Barta bounds for the 2pπ level of OH⁸⁺ at R = 0.3

An electron in ℝ³ has H = −½Δ − 8/r_A − 1/r_B in atomic units, with A and B fixed 0.3 apart. With ξ = (r_A+r_B)/0.3 and η = (r_B−r_A)/0.3, 2pπ is ρe^(iφ)f(ξ)g(η), in cylindrical ρ and φ, where f has no node and g has no node. We enclose its energy E without any integral.

Bounds are rounded outwards (lower ones down, upper ones up). Gaps come from the printed bounds.

The atomic ψ = ρe^(iφ)exp(−4r_A) has Hψ/ψ = −8 − 1/r_B, which has no floor. With both cusps, ρe^(iφ)exp(−4r_A − (1/2)r_B) has Hψ/ψ = −65/8 − 2cos θ, where AB subtends θ at the electron, so −81/8 ≤ E ≤ −49/8.

For E = −(200/9)p², 2r_Ar_B(H−E) acts on fg as the sum of
X = −(ξ²−1)∂² − 4ξ∂ + p²(ξ²−1) − 2.7ξ and Y = −(1−η²)∂² + 4η∂ + p²(1−η²) − 2.1η.
X's lowest eigenvalue α and Y's lowest β grow with p and cancel at 2pπ, so α + β ≥ 0 at some p proves E ≥ −(200/9)p². By Barta's inequality they lie within the ranges of Xf/f and Yg/g for positive trial functions.

From below, take p = 0.665, t = (ξ−1)/(ξ+1) in [0,1), and f = (ξ+1)^(0.031) e^(−0.665ξ)h(t). Then Xf/f has the term (1.33×2.031 − 2.7)ξ ≥ 0.00123, and the rest is −0.1032 − 0.0320t − [t(1−t)²h″ + (2 − 4.598t − 0.062t²)h′]/h. Put h = exp(∫v dt) with v = 0.007. That makes the rest
−0.1172 + 0.0002t + 0.0005t² − (5×10⁻⁵)t³,
which runs from −0.1172 at t = 0 to −0.1166 at 1. Adding the ξ term's 0.00123, α ≥ −0.116.
Put g = exp(∫v dη) with v = 0.529 + 0.034η. Then Yg/g = 0.4422 − 2.1η − 0.4422η² − (1−η²)(0.3138 + 0.0360η + 0.0012η²) + 4η(0.529 + 0.034η)
= 0.1284 − 0.0200η + 0.0065η² + 0.0360η³ + 0.0012η⁴,
whose turning and end values are 0.1200 at η = −1, 0.1356 at −0.50, 0.1237 at 0.37 and 0.1520 at 1. So β ≥ 0.120, α + β ≥ 0.004, and E ≥ −(200/9)(0.665)² ≥ −9.828. Here and below, coefficients are shown rounded, but each step and value uses the exact ones.

From above, take p = 0.661, and f = (ξ+1)^(0.04) e^(−0.661ξ)h(t). Then Xf/f has the term (1.322×2.04 − 2.7)ξ ≤ −0.00312, and the rest is −0.1329 − 0.0416t − [t(1−t)²h″ + (2 − 4.564t − 0.08t²)h′]/h. Put h = exp(∫v dt) with v = 0.01. That makes the rest
−0.1529 + 0.0039t + 0.001t² − 0.0001t³,
which runs from −0.1529 at t = 0 to −0.1480 at 1. Adding the ξ term's −0.00312, α ≤ −0.151.
Put g = exp(∫v dη) with v = 0.53 + 0.03η. Then Yg/g = 0.4369 − 2.1η − 0.4369η² − (1−η²)(0.3109 + 0.0318η + 0.0009η²) + 4η(0.53 + 0.03η)
= 0.1260 − 0.0118η − 0.0069η² + 0.0318η³ + 0.0009η⁴,
whose turning and end values are 0.1000 at η = −1, 0.1281 at −0.29, 0.1222 at 0.43 and 0.1400 at 1. So β ≤ 0.140, α + β ≤ −0.011, and E ≤ −(200/9)(0.661)² ≤ −9.709.

At p = 0.665, α's floor −0.116 becomes −0.134 without the coefficient 0.007. At p = 0.665, β's floor 0.120 becomes −1.97 without the coefficient 0.529 and −0.02 without the coefficient 0.034. Without (ξ+1)^(0.031), Xf/f would fall like −0.04ξ and give no bound.

Tuning p and the polynomials in the two exponents, of the listed degrees in t and η, gives these bounds on E. It starts from a fit to the finite-difference results below. The slack is how far the floors lie under α and β at the true p.
degrees | lower | upper | gap/(−E) | slack under α, β | time
0, 0 | −19.2 | −5.5 | 140% | 0.02, 2 | 4 ms
0, 1 | −10.13 | −9.68 | 4.6% | 0.02, 0.1 | 30 ms
1, 2 | −9.805 | −9.781 | 0.25% | 1×10⁻⁵, 0.006 | 60 ms
1, 3 | −9.7919 | −9.7899 | 0.020% | 1×10⁻⁵, 0.0005 | 60 ms
2, 4 | −9.790696 | −9.790637 | 0.00060% | <10⁻⁶, 1×10⁻⁵ | 80 ms
3, 6 | −9.79066557 | −9.79066500 | 5.8×10⁻⁶% | <10⁻⁶, <10⁻⁶ | 0.1 s

Finite differences, uncertified, give E ≈ −9.79067 and α = −β ≈ −0.1278. At degree 2, the best Yg/g touches its floor at −1.00 (weight 0.13) and 0.38 (weight 0.87), the weights being the Lagrange multipliers of the search for the highest floor. As a distribution these have ⟨η⟩ = 0.20 and ⟨η²⟩ = 0.26, against the true 0.21 and 0.23.